An electron in a layer with image forces and an electric field: Temple and Lehmann bounds

In effective atomic units, H = −½ d²/dz² − 0.25/z + 0.25z acts in the 1D continuum region 0 < z < 3, with ψ = 0 on both walls. The 1/z term is the attraction to an image charge. The electric force is 0.25, towards the left wall. Enclose E, the lowest level.

Bounds, including intermediate ones, are rounded outwards (lower ones down, upper ones up). Gaps and percentages come from the printed numbers.

If E < ρ ≤ E₂, the second level, then (H − E)(H − ρ) ≥ 0. That gives Temple's E ≥ ⟨H⟩ − variance/(ρ − ⟨H⟩) whenever ⟨H⟩ < ρ. The term 0.25z is at least 0. Removing the wall at z = 3 lowers every level, to the Coulomb level n = 2, so E₂ ≥ −0.25²/(2·2²) ≥ −0.007813. A share 0.12 of the kinetic energy holds −0.25/z above its level n = 1, −0.03125/0.12. The other 0.88 sees the empty cavity, whose second level exceeds 2.193, so E₂ ≥ 0.88·2.193 − 0.03125/0.12 ≥ 1.669. The tangent 0.25/z ≤ (3/32)/z² + 1/6 turns the empty cavity's Bessel order 1/2 into 1/4. That function's second positive zero exceeds 5.906, so E₂ ≥ 5.906²/18 − 1/6 ≥ 1.771. Rounding down, take ρ = 1.7.

Put z = 3x and write ψ = f(x). On 0 < x < 1,
  Hf = [−2x f″ − (3 − 27x²)f]/(36x).
The measure is dx, and f needs f(0) = 0 and f(1) = 0. The first three basis functions are
  f₁ = x − x²,  Hf₁ = 1/36 + (1/12)x + (3/4)x² − (3/4)x³
  f₂ = x² − x³,  Hf₂ = −1/9 + (1/4)x + (1/12)x² + (3/4)x³ − (3/4)x⁴
  f₃ = x³ − x⁴,  Hf₃ = −(1/3)x + (7/12)x² + (1/12)x³ + (3/4)x⁴ − (3/4)x⁵
i, j | ⟨fᵢ, fⱼ⟩ | ⟨fᵢ, Hfⱼ⟩ | ⟨Hfᵢ, Hfⱼ⟩
1, 1 | 1/30 | 13/540 | 929/45360
1, 2 | 1/60 | 103/7560 | 653/40320
2, 2 | 1/105 | 317/30240 | 529/25920
1, 3 | 1/105 | 29/3360 | 353/25920
2, 3 | 1/168 | 13/1680 | 1375/72576
3, 3 | 1/252 | 2/315 | 1367/66528

Alone, f₁ has ⟨H⟩ = 13/18 ≈ 0.7222222 and variance 0.0928131. Subtracting 0.0928131/0.977778 ≈ 0.0949225 gives E ≥ 0.6272.
The 2×2 secular equation 1512ε² − 4746ε + 2543 = 0 has roots 0.68555 and 2.4534 (rounded up), so E ≤ 0.68555. Lehmann's vector, which maximizes the Temple bound, is near
  f = 2f₁ − f₂ = 2x − 3x² + x³,
  Hf = 1/6 − (1/12)x + (17/12)x² − (9/4)x³ + (3/4)x⁴,
with ⟨H⟩ = 527/768 ≈ 0.6862 and variance 0.02197. Subtracting 0.02197/1.014 ≈ 0.0217 gives E ≥ 0.6645.
The 3×3 secular equation 6912ε³ − 60864ε² + 133600ε − 65155 = 0 has roots 0.68461, 2.4118 and 5.7093 (rounded up), so E ≤ 0.68461. Lehmann's vector is near
  f = 5f₁ − 2f₃ = 5x − 5x² − 2x³ + 2x⁴,
  Hf = 5/36 + (13/12)x + (31/12)x² − (47/12)x³ − (3/2)x⁴ + (3/2)x⁵,
with ⟨H⟩ = 3437/4980 ≈ 0.69016 and variance 0.01224. Subtracting 0.01224/1.010 ≈ 0.01212 gives E ≥ 0.6780.

More polynomials close the gap, which is given relative to Δ = E₂ − E ≈ 1.63:
functions | Ritz upper | Temple with Ritz's vector | Lehmann lower | gap/Δ | seconds
1 | 0.723 | 0.627 | 0.627 | 0.059 | 0.001
2 | 0.686 | 0.661 | 0.665 | 0.013 | 0.002
3 | 0.6847 | 0.6691 | 0.6780 | 0.0041 | 0.003
4 | 0.68375 | 0.68338 | 0.68357 | 1.1e-4 | 0.004
6 | 0.6837382 | 0.6837336 | 0.6837361 | 1.3e-6 | 0.01
8 | 0.68373807785 | 0.68373807589 | 0.68373807713 | 4.4e-10 | 0.01

The lower bound that each floor gives, with three functions (the last is min Hψ/ψ for a polynomial with one node):
floor | ρ | Lehmann
free atom | −0.007813 | no bound
shared kinetic energy | 1.669 | 0.67768
inverse-square tangent | 1.771 | 0.67884
local energy | 2.31 | 0.68363
At ρ = 1.7, raising the lower bound from 0.6780 to 0.68373807713 closes 86% of the 3-function gap.

The lowest level of H + gz is concave in g, with slope ⟨z⟩. Local-energy bounds put it above 0.697105 at g = 0.01, above 0.670335 at g = −0.01 and below 0.683739 at g = 0. The two chords give 1.3366 ≤ ⟨z⟩ ≤ 1.3404.